Casimir bounds for Fe₈Cr as a centred wheel with 8 spokes

Sites 1…8 are Fe³⁺ (s = 5/2); site 9 is Cr³⁺ (s = 3/2). H = Σ J Sᵢ·Sⱼ over 16 bonds (model values, cm⁻¹):
J = 60 on 1–2, 1–8, 2–3, 3–4, 4–5, 5–6, 6–7, 7–8
J = 10 on 1–9, 2–9, 3–9, 4–9, 5–9, 6–9, 7–9, 8–9
Bound E₀, the lowest of its 6,718,464 energies, by splitting H into solvable pieces.

Bounds are rounded outwards (lower ones down, upper ones up). Gaps, the slack and its shares come from the printed numbers.

If H is a sum of pieces, E₀ is at least the sum of their lowest eigenvalues. S(A) sums the spins on the sites A, so S(A)² = Σ s(s+1) + 2Σ Sᵢ·Sⱼ. Two such spins of sizes a and b, coupled to c (written a ⊗ b → c), have S(A)·S(B) = [c(c+1) − a(a+1) − b(b+1)]/2. Images are under the 16 symmetries generated by (2 8)(3 7)(4 6) and (1 2 3 4 5 6 7 8).

Minimizing each bond, E₀ ≥ −8×60×(5/2)×(5/2 + 1) − 8×10×(3/2)×(5/2 + 1) = −4620. That would need S₉·S(1…8) = −8×5.25 = −42, below its minimum −31.5.

A star is a site with some of its neighbours. A linear program shares the couplings among stars:
  10 S₁·S(2,8,9) ≥ −10×(5/2)×(13/2 + 1) = −187.5 [8 images]
  20 S₁·S(2,8) ≥ −20×(5/2)×(5 + 1) = −300 [8 images]
Pairs in several pieces get their full J: 2×20 + 2×10 = 60 on 1–2 (and pairs equivalent by symmetry). So E₀ ≥ −8×187.5 − 8×300 = −3900. No weights do better: ⟨Sᵢ·Sⱼ⟩ = −7.5 on 1–2, 1–8, 2–3, 3–4, 4–5, 5–6, 6–7, 7–8; −3.75 on 1–9, 2–9, 3–9, 4–9, 5–9, 6–9, 7–9, 8–9 obeys all such inequalities at this energy. But it makes S(1,2,9)² = 21.25 + 2×(−7.5 − 2×3.75) = −8.75, below its minimum 0.75.

Adding triangles:
  27.5 S₁·S(2,8) ≥ −27.5×(5/2)×(5 + 1) = −412.5 [8 images]
  2.5 S(1,2,9)² ≥ 2.5×(1/2)×(3/2) = 1.875 [8 images]
Pairs in several pieces get their full J: 2×27.5 + 5 = 60 on 1–2; 2×5 = 10 on 1–9 (and pairs equivalent by symmetry). Subtract the squares' s(s+1) terms, 40×8.75 + 20×3.75 = 425. So E₀ ≥ −8×412.5 + 8×1.875 − 425 = −3710. Bicliques such as S(1,3)·S(2,9) gain nothing.

S(A)², S(B)² and S(A)·S(B) commute, so mixed pieces are solvable too, bonded or not:
  10 S₉·S(1…8) + 9.6 S(1…8)² is least at 3/2 ⊗ 1 → 1/2: 10×(−2.5) + 9.6×2 = −5.8
  −2.2 S₁·S(3…7) + 0.8 S(3…7)² is least at 5/2 ⊗ 5/2 → 5: −2.2×6.25 + 0.8×8.75 = −6.75 [8 images]
  −9 S(1,3)·S(5,6,7) + 1.4 S(1,3)² + 8.6 S(5,6,7)² is least at 5 ⊗ 5/2 → 15/2: −9×12.5 + 1.4×30 + 8.6×8.75 = 4.75 [8 images]
  −21.6 S(1,5)·S(3,7) + 9 S(1,5)² + 9 S(3,7)² is least at 5 ⊗ 5 → 10: −21.6×25 + 9×30 + 9×30 = 0 [2 images]
Pairs in several pieces get their full J: 19.2 + 2×17.2 + 4×1.6 = 60 on 1–2; 19.2 + 17.2 + 2.8 + 3×1.6 − 2×2.2 − 2×9 − 21.6 = 0 on 1–3; 19.2 + 2×1.6 − 2×2.2 − 2×9 = 0 on 1–4; 19.2 + 18 + 2×1.6 − 2×2.2 − 4×9 = 0 on 1–5 (and pairs equivalent by symmetry). Subtract the squares' s(s+1) terms, 409.6×8.75 = 3584. So E₀ ≥ −5.8 − 8×6.75 + 8×4.75 − 3584 = −3605.8.

Any state's mean energy bounds E₀ from above. A collinear state with 2, 4, 6, 8 down frustrates 1–9, 3–9, 5–9, 7–9 and gives −8×375 − 4×37.5 + 4×37.5 = −3000. In a coupled state Sᵢ acts as gᵢS(A) (projection theorem), with g = 1 at first. Joining A to B adds the energy K times the product S(A)·S(B), where K = Σ J gᵢgⱼ over the bonds between them:
  Align S(1,3) to 5: g = 1/2.
  Align S(6,8) to 5: g = 1/2.
  S(1,3) with S₂, 5 ⊗ 5/2 → 5/2: product (8.75 − 30 − 8.75)/2 = −15, K = 2×60×(1/2) = 60, energy −900; g scales by (30 − 15)/8.75 = 12/7 and −5/7.
  S(6,8) with S₇, 5 ⊗ 5/2 → 5/2: product (8.75 − 30 − 8.75)/2 = −15, K = 2×60×(1/2) = 60, energy −900; g scales by (30 − 15)/8.75 = 12/7 and −5/7.
  S(1,2,3) with S₅, 5/2 ⊗ 5/2 → 5: product (30 − 8.75 − 8.75)/2 = 6.25, K = 0, energy 0; g scales by 1/2 and 1/2.
  S₄ with S(6,7,8), 5/2 ⊗ 5/2 → 5: product (30 − 8.75 − 8.75)/2 = 6.25, K = 0, energy 0; g scales by 1/2 and 1/2.
  S(1,2,3,5) with S(4,6,7,8), 5 ⊗ 5 → 0: product (0 − 30 − 30)/2 = −30, K = 60×(3/7)×(3/7) + 2×60×(3/7)×(1/2) + 60×(1/2)×(1/2) = 2535/49, energy −76050/49.
So E₀ ≤ −2×900 − 76050/49 < −3352.0, with S = 3/2 carried by S₉.

method | certified E₀ | relative gap to −3486.6
16 bonds | ≥ −4620.0 | 33%
+ 279 stars | ≥ −3900.0 | 12%
+ 8 triangles | ≥ −3710.0 | 6.4%
+ 8 bicliques | ≥ −3710.0 | 6.4%
19 pieces as above | ≥ −3605.8 | 3.4%
best mixed pieces found (0.2 s) | ≥ −3605.4 | 3.4%
SDP, ⟨O†O⟩ ≥ 0 for O linear in the spins (5 moments, <0.1 s) | ≥ −4206.3 | 21%
SDP, O quadratic (64 moments, 0.1 s) | ≥ −3497.7 | 0.32%
collinear | ≤ −3000.0 | 14%
coupled | ≤ −3352.0 | 3.9%
matrix-product state (80 multiplets kept, S = 3/2, 2 s) | ≤ −3486.6 | 0

Uncertified ⟨Sᵢ·Sⱼ⟩, averaged over images, in the matrix-product state (coupled state in brackets): −7.26 (−6.98) on 1–2, 0.00 (0.00) on 1–9. The last split's slack, −3486.6 + 3605.8 = 119.2, divides among its pieces by how far their means in that state (from unrounded correlations) exceed their minima:
piece | mean | minimum | share with images
−9 S(1,3)·S(5,6,7) + 1.4 S(1,3)² + 8.6 S(5,6,7)² | 15.96 | 4.75 | 75%
−21.6 S(1,5)·S(3,7) + 9 S(1,5)² + 9 S(3,7)² | 7.9 | 0 | 13%
−2.2 S₁·S(3…7) + 0.8 S(3…7)² | −5.75 | −6.75 | 7%
10 S₉·S(1…8) + 9.6 S(1…8)² | 0.0 | −5.8 | 5%